Boundary terms in a cluster bound for the symmetric periodic Anderson model on the ladder with unequal legs at n = 2

Spin-½ electrons move on an infinite one-dimensional lattice with sites A and B in each cell. Each site i also has a second orbital, labelled i′. Each cell's bonds, with the far end's cell offset in brackets, are of three types:
  α (one leg): A–A(1), with t = 1
  β (the other leg): B–B(1), with t = 0.7
  γ (rungs): A–B, with t = 0.25
Each site has three bonds.

  H = −Σ_bonds t T_ij + Σ_sites [(U₂/2) q_i′² − v T_ii′],

with T_ij = Σ_σ (c†_iσ c_jσ + h.c.) and q_i = n_i − 1. Here U₂ = 4 and v = 1. There are n = 2 electrons per site, or 4 per cell, and e is the ground-state energy per site.

Take the clusters I = A0 B0 A1 and II = B0 B1 B2, with sites numbered 1 to 3 in that order. Sites are named by position, so B1 is site B of cell 1. Which equalities between the means of equivalent operators raise their lower bound on e most, starting from equal weights?

Bounds are rounded outwards (lower ones down, upper ones up). Gaps and percentages come from the printed numbers.

Averaging a ground state over the lattice's symmetries keeps its energy and gives equivalent terms equal means. So if a cluster operator h has the same total coefficient, for each type of term, as one cell of H, then 2e = ⟨h⟩, which is at least the lowest level λ of h over all sectors of particle number and Sᶻ. Particle–hole symmetry makes a chemical potential unnecessary. A cluster's means refer to the lowest state of h, or to a mixture if there are several. Cluster I has the bonds α 13, γ 12. Cluster II has the bonds β 12 23. Equal weights on all their symmetric copies give
  h on I = −0.5(T_11′ + T_33′) − 0.4 T_22′ − T_13 − 0.25 T_12 + (q_1′² + q_3′²) + 0.8 q_2′²,
  h on II = −0.2(T_11′ + T_22′ + T_33′) − 0.35(T_12 + T_23) + 0.4(q_1′² + q_2′² + q_3′²),
and, adding the two λ, e ≥ −2.0928. The largest sector has 400 states. Some of the means that should agree are (uncertified)
  T_11′ in I 0.772, T_33′ in I 0.801;
  q_2′² in I 0.272, q_1′² in II 0.189, q_2′² in II 0.094;
  T_22′ in I 1.748, T_11′ in II 1.207, T_22′ in II 0.693.

Upper bounds come from trial states. Uncorrelated sites, filled at random so as to minimize just the on-site terms, have energy about −1.2361. A Hartree–Fock state in a doubled cell (local spins up to 0.41 per orbital, hardly any net spin) gives e ≤ −1.5382. Matrix-product states of bond dimension 16, 40 and 100 give e ≤ −1.5713, −1.6269 and −1.6482. A gap is the distance from a lower bound to −1.6482, relative to the energy −1.2361 + 1.6482 = 0.4121 gained over the uncorrelated sites.

If operators F and G are equivalent in the lattice, a multiple of F − G may be added to h, and the best one forces ⟨F⟩ = ⟨G⟩. Below, operators are averaged over the permutations generated by (1 3) in II. We write S_i for the spin at i, X_ij = Σ_σ (c†_iσ c_jσ + h.c.)(n_i,−σ − ½), Y_ij = Σ_σ (c†_iσ c_jσ + h.c.)(n_i,−σ − n_j,−σ)² and S_ij = ½ c†_i σ c_j + h.c. (σ being the Pauli matrices). For the five types of operator whose means disagree most, among simple ones on up to three orbitals, imposing just the most violated relation gives
  Y_22′ in I − Y_22′ in II, with mean 1.267: e ≥ −2.0117;
  T_22′ in I − T_22′ in II, with mean 1.055: e ≥ −2.0348;
  S_2·S_2′ in II − S_2·S_2′ in I, with mean 0.407: e ≥ −2.0206;
  q_2² T_11′ in II − q_1² T_22′ in II, with mean 0.330: e ≥ −2.0658;
  q_2 q_2′ in II − q_2 q_2′ in I, with mean 0.210: e ≥ −2.0633.
Each step below makes such trials and keeps the best, reoptimizing all coefficients. An arrow is a translation, and ~ another symmetry.
step | F | G | their sites | ⟨F⟩, ⟨G⟩ before | both after | lower bound | its rise as a share of the starting gap
1 | Y_22′ in I | Y_22′ in II | B0 → B1 | 1.719, 0.452 | 1.100 | −2.0117 | 18%
2 | q_2² T_11′ in II | q_1² T_22′ in II | B1 B0 ~ B0 B1 | 0.661, 0.405 | 0.555 | −1.9921 | 4.4%
3 | S_2·S_2′ in II | S_2·S_2′ in I | B1 → B0 | −0.302, −0.536 | −0.332 | −1.9805 | 2.6%
4 | Y_11′ in II | Y_22′ in II | B0 → B1 | 1.339, 1.047 | 1.120 | −1.9731 | 1.7%
5 | q_2² in I | q_1² in II | B0 → B0 | 0.473, 0.385 | 0.393 | −1.9713 | 0.4%
6 | S_2·S_2′ in I | S_1·S_1′ in II | B0 → B0 | −0.332, −0.387 | −0.345 | −1.9676 | 0.8%
7 | Y_33′ in I | Y_11′ in I | A1 → A0 | 0.591, 0.495 | 0.531 | −1.9653 | 0.5%
8 | X_1′3 in I | X_3′1 in I | A0 A1 ~ A1 A0 | 0.202, 0.160 | 0.186 | −1.9621 | 0.7%
9 | X_2′1 in II | X_1′2 in II | B1 B0 ~ B0 B1 | 0.090, 0.060 | 0.077 | −1.9610 | 0.2%
10 | T_33′ in I | T_11′ in I | A1 → A0 | 0.775, 0.745 | 0.764 | −1.9601 | 0.2%
11 | S_1′·S_12′ in II | S_2′·S_1′2 in II | B0 B1 ~ B1 B0 | 0.309, 0.272 | 0.293 | −1.9593 | 0.2%
12 | T_22′ in I | T_22′ in II | B0 → B1 | 1.374, 1.322 | 1.354 | −1.9585 | 0.2%

Steps 1, 2, 3, 4, 5, 6, 7, 8, 9 and 11 bring in operators that h did not contain. Rounded to three decimals, the final certificate adds to h
  0.061(Y_22′ in I − Y_22′ in II) − 0.031(q_2² T_11′ in II − q_1² T_22′ in II) + 0.513(S_2·S_2′ in II − S_2·S_2′ in I) + 0.141(Y_11′ in II − Y_22′ in II) + 0.046(q_2² in I − q_1² in II) + 0.178(S_2·S_2′ in I − S_1·S_1′ in II) + 0.105(Y_33′ in I − Y_11′ in I) + 0.399(X_1′3 in I − X_3′1 in I) + 0.21(X_2′1 in II − X_1′2 in II) + 0.11(T_33′ in I − T_11′ in I) + 0.1(S_1′·S_12′ in II − S_2′·S_1′2 in II) + 0.062(T_22′ in I − T_22′ in II).
With 0, 1, 2, … electrons the lowest levels are about 2.85, 1.24, −0.17, −1.28, −2.20, −2.461, −2.461, −2.461, −2.20, −1.28, −0.17, 1.24, 2.85 on I; 1.15, 0.47, −0.47, −0.95, −1.437, −1.457, −1.457, −1.457, −1.437, −0.95, −0.47, 0.47, 1.15 on II. The proved minima give e ≥ [−2.4608 − 1.4571]/2 ≥ −1.9590. A separate certificate, not shown, has less rounded coefficients, and its own minima over all particle numbers give −1.9585.

Optimizing the weights of H's terms imposes 6 relations and gives −1.9698. Whole families (on any orbitals, primed or not), with P_ij = c†_i↑ c†_i↓ c_j↓ c_j↑ + h.c. and R_kij = c†_k↑ c†_k↓ (c_i↓ c_j↑ + c_j↓ c_i↑) + h.c., add to that:
family | more relations | lower bound | share of that gap closed
+ q_k² S_i·S_j | 12 | −1.9586 | 3.5%
+ X_ij | 4 | −1.9596 | 3.2%
+ q_k² T_ij | 8 | −1.9609 | 2.8%
+ S_i·S_j | 5 | −1.9610 | 2.7%
+ S_k·S_ij | 4 | −1.9653 | 1.4%
+ P_ij | 5 | −1.9655 | 1.3%
+ q_i² q_j² | 5 | −1.9659 | 1.2%
+ q_i² | 3 | −1.9660 | 1.2%
+ q_i q_j | 5 | −1.9664 | 1.1%
+ Y_ij | 3 | −1.9666 | 1.0%
+ R_kij | 4 | −1.9694 | 0.1%
+ q_k T_ij | 4 | −1.9695 | 0.1%
+ the families on up to two orbitals together | 30 | −1.9567 | 4.1%
+ the families on up to three orbitals together | 62 | −1.9561 | 4.3%
The first eight families' largest mismatches at the optimized weights are q_1² S_2·S_2′ in II −0.069 against q_2² S_1·S_1′ in II −0.139; X_12′ in II 0.145 against X_21′ in II 0.057; q_2² T_11′ in II 0.520 against q_1² T_22′ in II 0.354; S_2·S_2′ in II −0.333 against S_2·S_2′ in I −0.478; S_1′·S_12′ in II 0.293 against S_2′·S_1′2 in II 0.201; P_22′ in II 0.168 against P_22′ in I 0.150; q_1′² q_2² in II 0.085 against q_1² q_2′² in II 0.059; q_2² in II 0.417 against q_2² in I 0.217.
The last row took 4 s from a warm start, and the twelve chosen relations reach 98% of its gain over their starting point.

The gap 0.3079 of the best bound splits among the terms of H by the difference of their uncertified means:
term | coefficient per site | mean in the bound | in the best trial state | part of the gap
q_i′² on A | 1 | 0.103 | 0.194 | 0.091
T_ii′ on A | −0.5 | 0.763 | 1.233 | −0.235
q_i′² on B | 1 | 0.214 | 0.231 | 0.017
T_ii′ on B | −0.5 | 1.365 | 1.462 | −0.049
T_ij on α bonds | −0.5 | 1.712 | 0.909 | 0.402
T_ij on β bonds | −0.35 | 0.851 | 0.712 | 0.049
T_ij on γ bonds | −0.125 | 0.440 | 0.173 | 0.033

Result: −1.9561 ≤ e ≤ −1.6482, a gap of 75%. The lower bound comes from adding the families on up to three orbitals together, by a separate certificate that is not shown. The best mean-field energy found, −1.5382, is too high by 0.1100 to 0.4179.